Proving Temple's hypothesis for ¹Σ⁺, ³Σ⁺ and ³Π in two electrons on charges 5/2 and 3/4 at R = 3 bohr

Two electrons move in the continuum around fixed point charges: X(1) and X(2) are a distance R apart, where R = 3. In atomic units Ĥ = h₁ + h₂ + 1/r₁₂, with h = −∇²/2 − (5/2)/r_X(1) − (3/4)/r_X(2). Energies omit the Coulomb energy among the centres, (15/8)/3 = 0.625. The point group is C∞v, of whose rotations about the z axis only multiples of 45° are used to sort the states. In each of the sectors ¹Σ⁺ (totally symmetric), ³Σ⁺ and ³Π (transforming like x), the levels are E₀ ≤ E₁ ≤ …, with each multiplet counted once. How much repulsion must a bound on E₁ keep for Temple's inequality to bound E₀?

Bounds are rounded outwards (lower ones and ρ down, upper ones up). Gaps and widths come from the printed numbers, and the gaps are rounded up.

For a normalized ψ of K symmetrized correlated Gaussians, λ = ⟨Ĥ⟩ is an upper bound and r = (Ĥ − λ)ψ is the residual. If λ < ρ ≤ E₁, then (Ĥ − E₀)(Ĥ − ρ) ≥ 0, which gives Temple's E₀ ≥ λ − ‖r‖²/(ρ − λ). Even with half its kinetic energy, h is certified to stay above −6.9. So with T the electrons' kinetic energy and any s > 0, Ĥ + c ≥ (T + s)/2 for c = 13.8 + s/2. Dividing the product by Ĥ + c discounts the residual's short wavelengths, and gives the weighted bound E₀ ≥ λ − μ(ρ + c)/(ρ − λ) for a certified μ ≥ 2⟨r|(T + s)⁻¹|r⟩. Both norms are rounded up far enough to cover the rounding of λ.

The states of h below −0.26 are counted by the eigenvalues above 1 of its Birman–Schwinger kernel. Expanding that in 1300 Sturmians, with a bound on the rest, shows that eigenvalue number 31 is at most 0.953, so there are only 30: 10×σ + 6×π + 3×δ + φ. Gaussian orbitals |i⟩ approximate those, and 6×σ + 3×π + δ more, marked °, allow for correlation. Bounds on their residuals prove h ≥ Σ eᵢ|i⟩⟨i| − 0.26(1 − P), where P projects on all 44. These are the main ones used below, with their radius about the centre of charge, their mean inverse distance from each kind of centre (which shows where they sit) and their e:

orbital | √⟨r²⟩ | ⟨1/r_X(1)⟩ | ⟨1/r_X(2)⟩ | e
1σ | 0.973 | 2.50 | 0.33 | −3.377
2σ | 2.10 | 0.55 | 0.71 | −1.206
1π | 2.18 | 0.64 | 0.32 | −1.013
3σ | 2.74 | 0.65 | 0.24 | −0.958
4σ | 2.9 | 0.46 | 0.67 | −0.747
2π | 3.7 | 0.33 | 0.36 | −0.582
5σ | 4.5 | 0.29 | 0.31 | −0.546
3π | 4.9 | 0.30 | 0.20 | −0.489
6σ | 5.5 | 0.30 | 0.16 | −0.463
4π | 5.7 | 0.21 | 0.23 | −0.343
5π | 7.1 | 0.19 | 0.20 | −0.327
7π° | 4.8 | 0.50 | 0.24 | −0.094
12σ° | 4.5 | 0.61 | 0.30 | −0.054
15σ° | 1.5 | 1.85 | 0.40 | 1.456

Without repulsion a configuration has its bare energy, the sum of its e. A state with an electron outside P is only known to lie above −3.377 − 0.26 = −3.637, a ceiling on every bound from these orbitals. Bazley's projection restores part of the repulsion: by Cauchy–Schwarz, 1/r₁₂ is at least the operator that is (Q r₁₂ Q)⁻¹ on a set Q of configurations and 0 elsewhere, so that replacement lowers every level. A bound is set either by an eigenvalue of the matrix inside Q or by something left outside. Q starts from the lowest two configurations. Each later step adds the lowest one outside if that holds the bound down, and otherwise the one that gains most at that step. The first few give a certificate: with their bare energies D on a diagonal and a rounded matrix M ≥ Q r₁₂ Q, completing squares in D + M⁻¹ − x leaves as many negative ones as there are eigenvalues below x. That is done with the exact M⁻¹ and shown rounded, without terms under 0.0005, and rounding M and x can leave it a little below the table's row for the same configurations. The conclusions use each table's last row, and not these short certificates. Each table also shows how far below λ the two bounds on E₀ fall with that ρ, rounded up.

¹Σ⁺ has 16·17/2 (σ⊗σ) + 9·10/2 (π⊗π) + 4·5/2 (δ⊗δ) + 1·2/2 (φ⊗φ) = 192 configurations. With K = 128 (8.0 s), λ = −5.34383330, ‖r‖² = 0.174, s = 5, c = 16.3 and μ = 5.75×10⁻⁷.

added to Q | its bare energy | ρ set by | ρ | ρ − λ | Temple gap | weighted gap
nothing |  | 1σ 2σ | −4.583 | 0.76083330 | 0.229 | 0.00000886
(1σ)² | −3.377 − 3.377 = −6.754 | 1σ 2σ | −4.583 | 0.76083330 | 0.229 | 0.00000886
1σ 2σ | −3.377 − 1.206 = −4.583 | 1σ 3σ | −4.335 | 1.00883330 | 0.173 | 0.00000682
1σ 3σ | −3.377 − 0.958 = −4.335 | Q's matrix | −4.162 | 1.18183330 | 0.148 | 0.00000591
1σ 5σ | −3.377 − 0.546 = −3.923 | Q's matrix | −4.157 | 1.18683330 | 0.147 | 0.00000589
1σ 4σ | −3.377 − 0.747 = −4.124 | Q's matrix | −4.155 | 1.18883330 | 0.147 | 0.00000588
1σ 15σ° | −3.377 + 1.456 = −1.921 | Q's matrix | −4.153 | 1.19083330 | 0.147 | 0.00000587
all 192 |  | Q's matrix | −4.133 | 1.21083330 | 0.144 | 0.00000578

Dropping the repulsion already gives ρ > λ. For the first three, with x = −4.163:

rows of M | rows of M⁻¹, to four decimals | diagonal of D + M⁻¹ − x
0.877  −0.147  −0.203 | 1.1746  0.0646  0.1017 | −1.4164
−0.147  2.415  0.163 | 0.0646  0.4197  −0.0247 | −0.0003
−0.203  0.163  2.241 | 0.1017  −0.0247  0.4572 | 0.2852

The quadratic form is about −1.416(v₁ − 0.046v₂ − 0.072v₃)² + 0.293(v₃ − 0.068v₂)² + 0.0013v₂². Outside Q nothing is below 1σ 4σ at −4.124, so E₁ ≥ −4.163, against the table's −4.162.

³Σ⁺ has 16·15/2 (σ⊗σ) + 9·8/2 (π⊗π) + 4·3/2 (δ⊗δ) = 162 configurations. With K = 256 (24 s), λ = −4.1543561, ‖r‖² = 0.148, s = 5, c = 16.3 and μ = 1.26×10⁻⁶.

added to Q | its bare energy | ρ set by | ρ | ρ − λ | Temple gap | weighted gap
nothing |  | 1σ 3σ | −4.335 | −0.1806439 | no bound | no bound
1σ 2σ | −3.377 − 1.206 = −4.583 | Q's matrix | −4.180 | −0.0256439 | no bound | no bound
1σ 3σ | −3.377 − 0.958 = −4.335 | 1σ 4σ | −4.124 | 0.0303561 | 4.88 | 0.0005054
1σ 4σ | −3.377 − 0.747 = −4.124 | 1σ 5σ | −3.923 | 0.2313561 | 0.640 | 0.0000675
1σ 5σ | −3.377 − 0.546 = −3.923 | Q's matrix | −3.902 | 0.2523561 | 0.587 | 0.0000620
1σ 6σ | −3.377 − 0.463 = −3.840 | Q's matrix | −3.899 | 0.2553561 | 0.580 | 0.0000612
1σ 12σ° | −3.377 − 0.054 = −3.431 | Q's matrix | −3.896 | 0.2583561 | 0.573 | 0.0000605
all 162 |  | Q's matrix | −3.879 | 0.2753561 | 0.538 | 0.0000569

In this order it takes two configurations to lift ρ above λ. For the first three, with x = −3.904:

rows of M | rows of M⁻¹, to four decimals | diagonal of D + M⁻¹ − x
2.49  −0.13  −0.63 | 0.4249  0.0280  0.0862 | −0.2541
−0.13  2.31  −0.11 | 0.0280  0.4355  0.0209 | 0.0045
−0.63  −0.11  3.14 | 0.0862  0.0209  0.3365 | 0.1165

The quadratic form is about −0.254(v₁ − 0.110v₂ − 0.339v₃)² + 0.146(v₃ + 0.208v₂)² + 0.0012v₂². Outside Q nothing is below 1σ 5σ at −3.923, so E₁ ≥ −3.923.

³Π has 16·9 (σ⊗π) + 9·4 (π⊗δ) + 4·1 (δ⊗φ) = 184 configurations. With K = 256 (34 s), λ = −3.887562, ‖r‖² = 0.173, s = 5, c = 16.3 and μ = 3.03×10⁻⁶. This ψ also reaches ³Φ, which Bazley's bound puts above −3.637.

added to Q | its bare energy | ρ set by | ρ | ρ − λ | Temple gap | weighted gap
nothing |  | 1σ 2π | −3.959 | −0.071438 | no bound | no bound
1σ 1π | −3.377 − 1.013 = −4.390 | Q's matrix | −3.916 | −0.028438 | no bound | no bound
1σ 2π | −3.377 − 0.582 = −3.959 | 1σ 3π | −3.866 | 0.021562 | 8.03 | 0.001748
1σ 3π | −3.377 − 0.489 = −3.866 | 1σ 4π | −3.720 | 0.167562 | 1.04 | 0.000228
1σ 4π | −3.377 − 0.343 = −3.720 | 1σ 5π | −3.704 | 0.183562 | 0.943 | 0.000208
1σ 5π | −3.377 − 0.327 = −3.704 | Q's matrix | −3.680 | 0.207562 | 0.834 | 0.000185
1σ 7π° | −3.377 − 0.094 = −3.471 | Q's matrix | −3.679 | 0.208562 | 0.830 | 0.000184
all 184 |  | Q's matrix | −3.673 | 0.214562 | 0.807 | 0.000179

In this order it takes two configurations to lift ρ above λ. For the first three, with x = −3.678:

rows of M | rows of M⁻¹, to four decimals | diagonal of D + M⁻¹ − x
2.12  −0.36  −0.55 | 0.4942  0.0435  0.0582 | −0.2178
−0.36  3.73  0.27 | 0.0435  0.2731  −0.0111 | −0.0079
−0.55  0.27  4.47 | 0.0582  −0.0111  0.2315 | 0.0435

The quadratic form is about −0.218(v₁ − 0.200v₂ − 0.267v₃)² + 0.0591(v₃ + 0.008v₂)² + 0.0008v₂². Outside Q nothing is below 1σ 4π at −3.720, so E₁ ≥ −3.72.

Below, E₀ is enclosed by λ and the smallest gap. Separate Ritz calculations bound E₁ from above. The width of E₀'s enclosure is given relative to the ionization energy (the ion's ground energy, from a separate trial function, less this level's upper bound: −3.375 + 5.343 = 1.968 for ¹Σ⁺, −3.375 + 4.154 = 0.779 for ³Σ⁺, −3.375 + 3.887 = 0.512 for ³Π).

sector | leading configurations of E₀ → E₁ (uncertified) | E₀ | width | E₁ | E₁ − E₀
¹Σ⁺ | (1σ)² (95%) → 1σ 2σ (85%) | [−5.34383908, −5.34383330] | 0.00029% | [−4.133, −4.124] | [1.210, 1.220]
³Σ⁺ | 1σ 2σ (91%) → 1σ 3σ (84%) | [−4.1544130, −4.1543561] | 0.0073% | [−3.879, −3.873] | [0.275, 0.282]
³Π | 1σ 1π (84%) → 1σ 2π (73%) | [−3.887741, −3.887562] | 0.035% | [−3.673, −3.666] | [0.214, 0.222]

The second Ritz value of ψ's Gaussians, −4.101 in ¹Σ⁺ and −3.663 in ³Π, is above E₁ and would be a false ρ. The lowest triplet is ³Σ⁺, as the same methods give ³Π ≥ −3.887741 and at least −3.637 in every other sector.